The best order of 7 unequal inverse-square repellers in a linear harmonic trap

7 classical particles move on the x axis: 3 of kind A (charge q = 1, trap energy 0.5x²), 2 of kind B (charge q = 2, trap energy 0.5x²), 1 of kind C (charge q = 3, trap energy 0.5x²) and 1 of kind D (charge q = 4, trap energy 2x²). A pair at distance r adds qq′/r². Find the order in the ground state, and enclose its energy E₀.

Bounds, including the cost of other orders, are rounded outwards (lower ones down, upper ones up), and the closest rival's energy down and its slack up. Percentages come from the printed bounds.

Clusters first. Write each trap energy as kx²/2. The k total 10, so Lagrange's identity bounds the trap energy below by Σ_pairs kk′r²/20, and each pair can be minimized alone.
pair | number | energy | best r | minimum
AA | 3 | (1/20)r² + 1/r² | 2.115 | 0.4472
AB | 6 | (1/20)r² + 2/r² | 2.515 | 0.6325
AC | 3 | (1/20)r² + 3/r² | 2.783 | 0.7746
AD | 3 | (1/5)r² + 4/r² | 2.115 | 1.7889
BB | 1 | (1/20)r² + 4/r² | 2.991 | 0.8944
BC | 2 | (1/20)r² + 6/r² | 3.31 | 1.0954
BD | 2 | (1/5)r² + 8/r² | 2.515 | 2.5298
CD | 1 | (1/5)r² + 12/r² | 2.783 | 3.0984
So E₀ ≥ 24.07. The sum of a triple's three such pair energies has the minimum (certified as below) AAA 1.643 (×1), AAB 2.020 (×6), AAC 2.307 (×3), ADA 4.450 (×3), BAB 2.449 (×3), BAC 2.780 (×6), ADB 5.395 (×6), ADC 6.117 (×3), BBC 3.695 (×1), BDB 6.387 (×1), BDC 7.147 (×2). Each pair lies in 5 triples, and dividing the total by 5 gives E₀ ≥ 26.63. The 35 clusters of 4, divided by 10, give 29.62. The 21 clusters of 5, divided by 10, give 32.09.

In a fixed order each pair energy is convex in x′ − x, so it lies above its tangent at trial positions, a constant force 2qq′/r³. The particles then decouple. With G the net force on one from the others, minimizing kx²/2 − Gx gives E ≥ E_trial − Σ (kx − G)²/(2k) for that whole order. Take BBADAAC at −3.6, −2.2, −1.16, 0.04, 1.23, 2.09, 3.48. For each later particle, a row gives the distance, the pair energy and the force on that particle.
B₁ | 1.4, 2.0408, 2.915 | 2.44, 0.3359, 0.275 | 3.64, 0.6038, 0.332 | 4.83, 0.0857, 0.035 | 5.69, 0.0618, 0.022 | 7.08, 0.1197, 0.034
B₂ | 1.04, 1.8491, 3.556 | 2.24, 1.5944, 1.424 | 3.43, 0.17, 0.099 | 4.29, 0.1087, 0.051 | 5.68, 0.186, 0.065
A₃ | 1.2, 2.7778, 4.63 | 2.39, 0.1751, 0.146 | 3.25, 0.0947, 0.058 | 4.64, 0.1393, 0.06
D₄ | 1.19, 2.8247, 4.747 | 2.05, 0.9518, 0.929 | 3.44, 1.0141, 0.59
A₅ | 0.86, 1.3521, 3.144 | 2.25, 0.5926, 0.527
A₆ | 1.39, 1.5527, 2.234
particle | G | kx | slack
B₁ | −3.613 | −3.6 | 8.5×10⁻⁵
B₂ | −2.28 | −2.2 | 0.0032
A₃ | −1.063 | −1.16 | 0.0047
D₄ | 0.12 | 0.16 | 0.00020
A₅ | 1.356 | 1.23 | 0.0079
A₆ | 1.97 | 2.09 | 0.0072
C₇ | 3.51 | 3.48 | 0.00045
The rows' pair energies sum to 3.2477 + 3.9082 + 3.1869 + 4.7906 + 1.9447 + 1.5527, and the trap adds 18.5717. The minimum for BBADAAC is therefore in [37.178, 37.203].

trial for BBADAAC | lower | upper | gap/E₀
equal spacing 1.2 from −3.6, matched to the equilibrium | 19 | 39 | 54%
equilibrium rounded to 0.1 | 36.57 | 37.24 | 1.8%
equilibrium rounded to 0.01 | 37.178 | 37.203 | 0.067%
equilibrium rounded to 0.001 | 37.201475 | 37.201567 | 0.00025%
Measured from the final upper bound, the cluster bounds leave 35%, 28%, 20% and 14%.

The closest rival, BAADABC, taken at −3.33, −2.12, −1.27, −0.08, 1.12, 2.16, 3.77, has the unbalanced forces 0.021, 0.04, −0.056, 0.002, −0.118, 0.143, −0.042, so it can't go below its energy less its slack, 37.321 − 0.021 = 37.3. Certifying all 210 orders (up to reflection) at their equilibria, in interval arithmetic, took 0.5 s. The table has the lowest 14 and the highest two.
rank | order | spacings | E, at least
1 | BBADAAC | 1.40, 1.05, 1.20, 1.19, 0.85, 1.40 | 37.201562
2 | BAADABC | 1.21, 0.85, 1.19, 1.20, 1.05, 1.60 | 37.320
3 | BBAADAC | 1.38, 1.01, 0.78, 1.14, 1.30, 1.45 | 37.612
4 | BBDAAAC | 1.43, 1.54, 1.15, 0.78, 0.82, 1.37 | 37.684
5 | BADAABC | 1.25, 1.29, 1.14, 0.78, 1.01, 1.58 | 37.710
6 | BAAADBC | 1.19, 0.82, 0.77, 1.14, 1.54, 1.64 | 37.814
7 | BABDAAC | 1.20, 1.00, 1.41, 1.19, 0.85, 1.39 | 38.144
8 | BAADBAC | 1.21, 0.84, 1.19, 1.41, 1.01, 1.38 | 38.200
9 | BABADAC | 1.18, 0.98, 0.96, 1.15, 1.30, 1.45 | 38.43
10 | BADABAC | 1.25, 1.29, 1.15, 0.96, 0.99, 1.37 | 38.47
11 | BAADACB | 1.21, 0.84, 1.19, 1.20, 1.19, 1.54 | 38.54
12 | ABADABC | 1.11, 1.04, 1.19, 1.19, 1.05, 1.60 | 38.81
13 | BADAACB | 1.25, 1.29, 1.14, 0.78, 1.15, 1.52 | 38.92
14 | BBAAADC | 1.37, 0.99, 0.75, 0.74, 1.13, 2.04 | 38.94
209 | AAABBCD | 0.88, 0.76, 0.86, 1.03, 1.17, 1.44 | 52.30
210 | AAABCBD | 0.88, 0.76, 0.86, 1.16, 1.17, 1.30 | 52.33
The first equilibrium's energy is at most 37.201563. So 37.201562 ≤ E₀ ≤ 37.201563, and the ground state is BBADAAC. Any inequivalent order costs at least 0.11 more, about 0.30% of E₀.